LiHe⁴⁺ at a bond length of 0.4 in a spheroidal cavity: finding a lower bound with a short, complete proof

An electron moves around two fixed nuclei on the z axis: A, of charge 3, at z = −0.2, and B, of charge 2, at z = 0.2. Its distances are a from A and b from B. A hard wall confines it to a + b ≤ 0.8. E is the ground-state energy. In atomic units, without the constant Coulomb energy between A and B,
  H = −∇²/2 + V, with V = −3/a − 2/b.
A large variational calculation gives a computed E, which guides the searches but is not used in the proofs. The task is to prove a lower bound without a basis set, and to find an upper bound.

Use the prolate spheroidal coordinates λ = 5(a + b)/2 and μ = 5(a − b)/2, and let p = λ² − μ², so that 1 ≤ λ ≤ 2, −1 ≤ μ ≤ 1 and V = 5μ/p − 25λ/p. The lowest state is unique and has no nodes, so it is a function of λ and μ. With Δ = ∇²,
  |∇λ|² = 25(λ² − 1)/p, |∇μ|² = 25(1 − μ²)/p, ∇λ·∇μ = 0, Δλ = 50λ/p, Δμ = −50μ/p.

The local energy of φ = exp(−S) is
  W = Hφ/φ = V + ΔS/2 − |∇S|²/2.
For any state ψ of this form, integration by parts gives ⟨ψ|H − W|ψ⟩ = ∫|∇ψ − ψ∇φ/φ|²/2 ≥ 0, so E ≥ inf W (Barta's inequality). Here S must be finite inside the region. It may have cusps, but no kink across a surface, which would add a delta function to W. To be checked by hand, the proof must be short, so allow at most 25 terms in the numerator of W minus a constant, as one fraction in λ and μ. Limits are for ε → 0⁺. Proved bounds are rounded outwards.

A beam search adds simple terms to S one at a time, within that limit, with constants sized from the variational calculation. At each step it keeps up to three forms of S, judged by their gap to the computed E and the length of the numerator, and in all it tries about 50. The steps below retrace the start of the winning form, and show in hindsight that all but the last fall short of the final bound. Each new term is compared with others that are picked afterwards, from those that do clearly worse, or from the best few of those that are too long for the search.

Start with S = αλ + βμ + γ ln(2 − λ), for which
  W = −25β²(1 − μ²)/(2p) + 25(α − 1)λ/p + 5(1 − 5β)μ/p − 25γλ/(p(2 − λ)) − 25γ(λ² − 1)/(2p(2 − λ)²) − 25(α − γ/(2 − λ))²(λ² − 1)/(2p).
A search over simple configurations finds a few that bound inf W from above.
  At λ = 2 − ε, μ = 1 (at the wall, on the axis, 0.20 from B), ε²W tends to C₁ = −25γ²/2 − 25γ/2, which must not be negative.
  At λ = 1.4, μ = 0 (in the midplane), W is W₁ = −300α²/49 + 1000αγ/49 − 625β²/98 − 2500γ²/147 + 125α/7 − 6875γ/147 − 125/7.
  At λ = 1, μ = 0 (between A and B, in the midplane), W is W₂ = −25β²/2 + 25α − 25γ − 25.
So inf W ≤ 3W₁/4 + W₂/4 + 2C₁/3 = −225α²/49 + 750αγ/49 − 775β²/98 − 3100γ²/147 + 275α/14 − 7300γ/147 − 275/14, which is concave. Whatever the coefficients, that is at most 10.

Some candidates for a term δf, with all the coefficients optimized (computed):
  f | terms in the numerator | best δ | inf W
  μ² | 17 | 0.14 | 11.2
  μ/λ | 20 | −0.20 | 9.2
  1/(3 − μ) | 31 | 2.8 | 10.4
  λμ² | 22 | 0.095 | 10.8
The winning form has f = μ², for which Δf = 50(1 − 3μ²)/p, so that S = αλ + βμ + γ ln(2 − λ) + δμ².
The winning form has two more terms, λ³ and 1/λ, which raise inf W to about 12.87 (computed). But no short proof is found beyond this step, so stop here.
This step's optimum has α ≈ 0.416, β ≈ 0.163, γ ≈ −1.00 and δ ≈ 0.141. To leave room to round the coefficients, aim for E ≥ 11. No short proof of that is found, so settle for E ≥ 10.5. The best bound proved along the way is E ≥ 12.5, with S = 27λ/100 + 4μ/25 − 49 ln(2 − λ)/50 + 4μ²/25 + λ³/25, but its proof is not short enough to check by hand.

Round the coefficients to fractions one at a time, optimizing the rest again. Repeat with larger denominators, and keep the shortest proof found. With S = 2λ/5 + μ/6 − ln(2 − λ) + 2μ²/15,
  p(V − 10.5) = −25λ − 21λ²/2 + 5μ + 21μ²/2
  pΔS/2 = 10λ + 25λ/(2 − λ) + 25(λ² − 1)/(2(2 − λ)²) + 10/3 − 25μ/6 − 10μ²
  p|∇S|²/2 = 25(0.4 + 1/(2 − λ))²(λ² − 1)/2 + 25(1 − μ²)(1/6 + 4μ/15)²/2
The variables separate, as p(W − 10.5) = F + G with
  F = 2 − 15λ − 25λ²/2 + 10/(2 − λ) + 25λ/(2 − λ) − 10λ²/(2 − λ)
  G = 215/72 − 5μ/18 − μ²/24 + 10μ³/9 + 8μ⁴/9
Numerically, F is lowest near λ = 1.26, at −2.12, and G near μ = 0.26, at 2.93. As p > 0, it is enough to prove F ≥ −2.5 and G ≥ 2.5.
Clearing the denominators of F,
  N = 2(2 − λ)(2.5 + F) = 38 − 19λ − 40λ² + 25λ³
Put λ = 1 + w, with 0 ≤ w ≤ 1. Then
  N = 4 − 24w + 35w² + 25w³
    Its terms come closest to cancelling near w = 0.28, so try simple squares, including some that are small there, and choose among them by linear programming:
    = (2 + w)(2 − 7w)²/2 + 2w + w³/2
Clearing the denominators of G,
  M = 72(G − 2.5) = 35 − 20μ − 3μ² + 80μ³ + 64μ⁴
Put μ = 2v − 1, with 0 ≤ v ≤ 1. Then
  M = 36 − 60v + 564v² − 1408v³ + 1024v⁴
Rounding each coefficient down gives M ≥ 6R, where
  R = 6 − 10v + 94v² − 235v³ + 170v⁴
    Its terms come closest to cancelling near v = 0.76, so try simple squares, including some that are small there, and choose among them by linear programming:
    = 15v²(2 − 3v)² + (1 − v)²(5 + 28v²) + 1 + v² + v³ + 7v⁴
In the final forms, every term is a product of squares and of factors that are nonnegative in the allowed ranges, so W ≥ 10.5 everywhere, and E ≥ 10.5.

For an upper bound, try ψ = P, with P equal to (2 − λ) times a polynomial. With the parameters optimized (computed), a constant polynomial gives 14.80.
For one more term in it, 10 candidates are tried. The best, and a few of those that do clearly worse, would give:
  λ²μ²: 14.12
  μ: 14.58
  λ: 13.43
  λμ²: 14.33
  μ²: 14.61
Keep λ.
The other nine are tried for the next term, and are listed in the same way:
  μ: 13.20
  λ³: 13.42
  μ⁴: 13.30
  λ²μ²: 13.33
Keep μ.

Take S = 0 and P = (2 − λ)(7 − 2λ − μ). By the variational principle E ≤ ⟨WP² + |∇P|²/2⟩/⟨P²⟩, where ⟨X⟩ is the mean of X over the allowed region. Here
  W = V + ΔS/2 − |∇S|²/2 = 5(μ − 5λ)/p
  P² = 196 − 308λ − 56μ + 177λ² + 72λμ + 4μ² − 44λ³ − 30λ²μ − 4λμ² + 4λ⁴ + 4λ³μ + λ²μ²
  |∇P|²/2 = −25(117 − 84λ − 22μ − 106λ² + 8λμ + 5μ² + 88λ³ + 22λ²μ − 4λμ² − 16λ⁴ − 8λ³μ)/(2p)
The volume element is proportional to λ² − μ², with μ from −1 to 1 and λ from 1 to 2. Every integrand is then a polynomial.
With the exact means, ⟨P²⟩ = 2567/630 and ⟨WP² + |∇P|²/2⟩ = 485/9, which proves E ≤ 13.23.

Together, 10.5 ≤ E ≤ 13.23, a window of 2.73.